A donor in a flat parabolic wire

The confinement has ω_x = 0.1. In effective atomic units and without spin, H = ½p² + 0.005x² − 1/r. Enclose E, the second level with even parity under x → −x and even parity under y → −y, in the 2D continuum.

Bounds, including intermediate ones, are rounded outwards (lower ones down, upper ones up). Gaps and percentages come from the printed numbers.

Expanded, H = H₀ − 1/r with H₀ = ½p² + 0.005x². Its normal modes have Ω = 0.1 along x, and motion along y is free. So its spectrum in the sector starts at E₀ = 0.05.

Dropping the harmonic terms leaves the Coulomb level n = 3/2, so E ≥ −2/9. Giving 0.49p² to the attraction puts its level n = 3/2 at −(2/9)/0.98. Then H₀ − 0.49p² starts at 0.05·√0.02 ≥ 0.0070. Together, E ≥ −0.2198.

To prove E ≥ ε, show that H − ε has at most one negative eigenvalue. For a share t of the kinetic energy, write H − ε = [t(p² + λ²)/2 − 1/r] + W. The bracket is diagonal in the Sturmians, which are Coulomb functions with the common exponent λ and ⟨1/r⟩ = 1. Its entries are tλn − 1, with n = radial nodes + |m| + ½, so only the first few are negative. If W ≥ 0, then W ≥ WP(PWP)⁻¹PW for any projector P (Aronszajn), and with P on a few Sturmians that leaves a finite matrix. For one function φ, with w = ⟨s, Wφ⟩ on each Sturmian s, the determinant changes sign, so that one negative eigenvalue is lifted, if ⟨φ, Wφ⟩ + Σw²/(tλn − 1) < 0. Sturmians left out of a table have w = 0.

Take t = 0.7, λ = 0.8 and ε = −0.1984. Then H₀ − 0.35p² starts at 0.05·√0.3 ≥ 0.027386. That is at least ε + tλ²/2 = 0.0256, so W ≥ 0. For the single Sturmian φ with n, abs(m) = 3/2, 0,
  Wφ = [0.36/r − 0.1216 + 0.005x²]φ.
The table has each operator's element between s and φ at λ = 1. By scaling, w is their sum with the weights −0.1216/0.8 = −0.152 and 0.005/0.8³ ≈ 0.0097656, plus 0.36 for s = φ.
s (n, abs(m)) | overlap | x² | w | tλn − 1 | w²/(tλn − 1)
1/2, 0 | −1/2 | −9/8 | 0.06501 | −0.72 | −0.005870
3/2, 0 | 3/2 | 39/8 | 0.1796 | −0.16 | −0.2016
5/2, 0 | −1 | −63/8 | 0.07510 | 0.4 | 0.01410
5/2, 2 | 0 | −25√3/8 | −0.05286 | 0.4 | 0.006985
7/2, 0 | 0 | 45/8 | 0.05493 | 0.96 | 0.003143
7/2, 2 | 0 | 11√15/8 | 0.05201 | 0.96 | 0.002818
9/2, 0 | 0 | −3/2 | −0.01465 | 1.52 | 1.4e-4
9/2, 2 | 0 | −3√5/4 | −0.01638 | 1.52 | 1.8e-4
The last column and ⟨φ, Wφ⟩ = 0.1796 add up to −5.0e-4 < 0. That lifts one of the two negative eigenvalues, so E ≥ −0.1984.

A mixture φ = Σ c·s does better, at t = 0.99997, λ = 0.6 and ε = −0.195. Then H₀ − 0.499985p² starts at 0.05·√0.00003 ≥ 0.00027386. That covers ε + tλ²/2 = −0.0150054. With ⟨X⟩ for ⟨s, Xφ⟩ at λ = 0.6,
  w = ⟨s, Wφ⟩ = 0.000018·n·c + 0.015⟨1⟩ + 0.005⟨x²⟩.
s (n, abs(m)) | c | ⟨1⟩ | ⟨x²⟩ | w | tλn − 1 | w²/(tλn − 1)
1/2, 0 | −1 | −7.500 | −33.18 | −0.2784 | −0.700009 | −0.1107
3/2, 0 | 8 | 19.167 | 124.25 | 0.9090 | −0.100027 | −8.261
5/2, 0 | 1 | −9.1667 | −151.27 | −0.8938 | 0.499955 | 1.598
5/2, 2 | 1 | 4.167 | −94.60 | −0.4105 | 0.499955 | 0.3371
7/2, 0 | 0 | −2.500 | 40.16 | 0.1633 | 1.099937 | 0.024
7/2, 2 | 0 | −1.863 | 28.30 | 0.1136 | 1.099937 | 0.012
9/2, 0 | 0 | 0 | 42.42 | 0.2121 | 1.699919 | 0.026
9/2, 2 | 0 | 0 | 50.95 | 0.2548 | 1.699919 | 0.038
9/2, 4 | 0 | 0 | 53.37 | 0.2669 | 1.699919 | 0.042
11/2, 0 | 0 | 0 | −22.37 | −0.1119 | 2.299901 | 0.0054
11/2, 2 | 0 | 0 | −28.06 | −0.1403 | 2.299901 | 0.0086
11/2, 4 | 0 | 0 | −17.79 | −0.08895 | 2.299901 | 0.0034
Here Σ cw = 6.246 and the last column sums to −6.277. Their total is negative, so E ≥ −0.195.

Now P takes all Sturmians with n ≤ N. The upper bound is Rayleigh–Ritz's in the same shells, with its own λ, and both are checked in interval arithmetic.
N | functions | λ | t | lower | upper | gap/binding | seconds, given λ
3/2 | 2 | 0.75 | 0.778 | −0.1953 | −0.1881 | 0.030 | 0.03
5/2 | 4 | 0.65 | 0.96 | −0.19406 | −0.19339 | 0.0027 | 0.02
9/2 | 9 | 0.65 | 0.96 | −0.193908 | −0.193863 | 1.8e-4 | 0.02
13/2 | 16 | 0.8 | 0.69 | −0.1938873 | −0.1938842 | 1.3e-5 | 0.02
19/2 | 30 | 1 | 0.46 | −0.193885921 | −0.193885887 | 1.4e-7 | 0.02
The binding energy obeys 0.243885887 ≤ E₀ − E ≤ 0.243885921, and relative gaps use its lower end. The earlier lower bounds fall short of the best upper one by 12% (free atom), 11% (shared kinetic energy), 1.9% (one-function projection) and 0.46% (mixture). For a host like ZnO (mass 0.27, permittivity 8) the energy unit is 115 meV, so this level lies about 28.0 meV below E₀.

Perturbation theory from −2/9 adds 0.03656 at first order, and −0.007159 (|m| = 0) and −0.008432 (|m| = 2) at second order. Its total, −0.20125, is below the best lower bound by 3.0% of the binding energy.

Keeping only the lowest angular momenta, at N = 13/2 and the same λ, with t searched afresh:
max abs(m) | its weight in ψ at N = 19/2 (uncertified) | lower | upper
0 | 0.97996 | −0.19455 | −0.1901
2 | 0.01978 | −0.193905 | −0.193790
4 | 2.6e-4 | −0.1938881 | −0.1938825

The best Ritz function's moments (uncertified) are ⟨1/r⟩ ≈ 0.481, ⟨x²⟩ ≈ 4.67 and ⟨y²⟩ ≈ 7.90.

Other levels, bounded the same way:
sector | level | lower | upper | level − E ≥ | ≤
odd in x, even in y | 1 | −0.18765 | −0.18763 | 0.00623 | 0.00626
even in x, odd in y | 1 | −0.21013 | −0.21011 | −0.01625 | −0.01622
odd in x, odd in y | 1 | −0.00127 | −0.00126 | 0.19261 | 0.19263
even in x, even in y | 1 | −1.99907 | −1.99906 | −1.80519 | −1.80517

Varying a factor on the confining frequencies:
factor | E₀ | binding at least | at most
0.3 | 0.015 | 0.23404 | 0.23405
0.7 | 0.035 | 0.24181 | 0.24183
1 | 0.05 | 0.24388 | 0.24389
1.4 | 0.07 | 0.24395 | 0.24396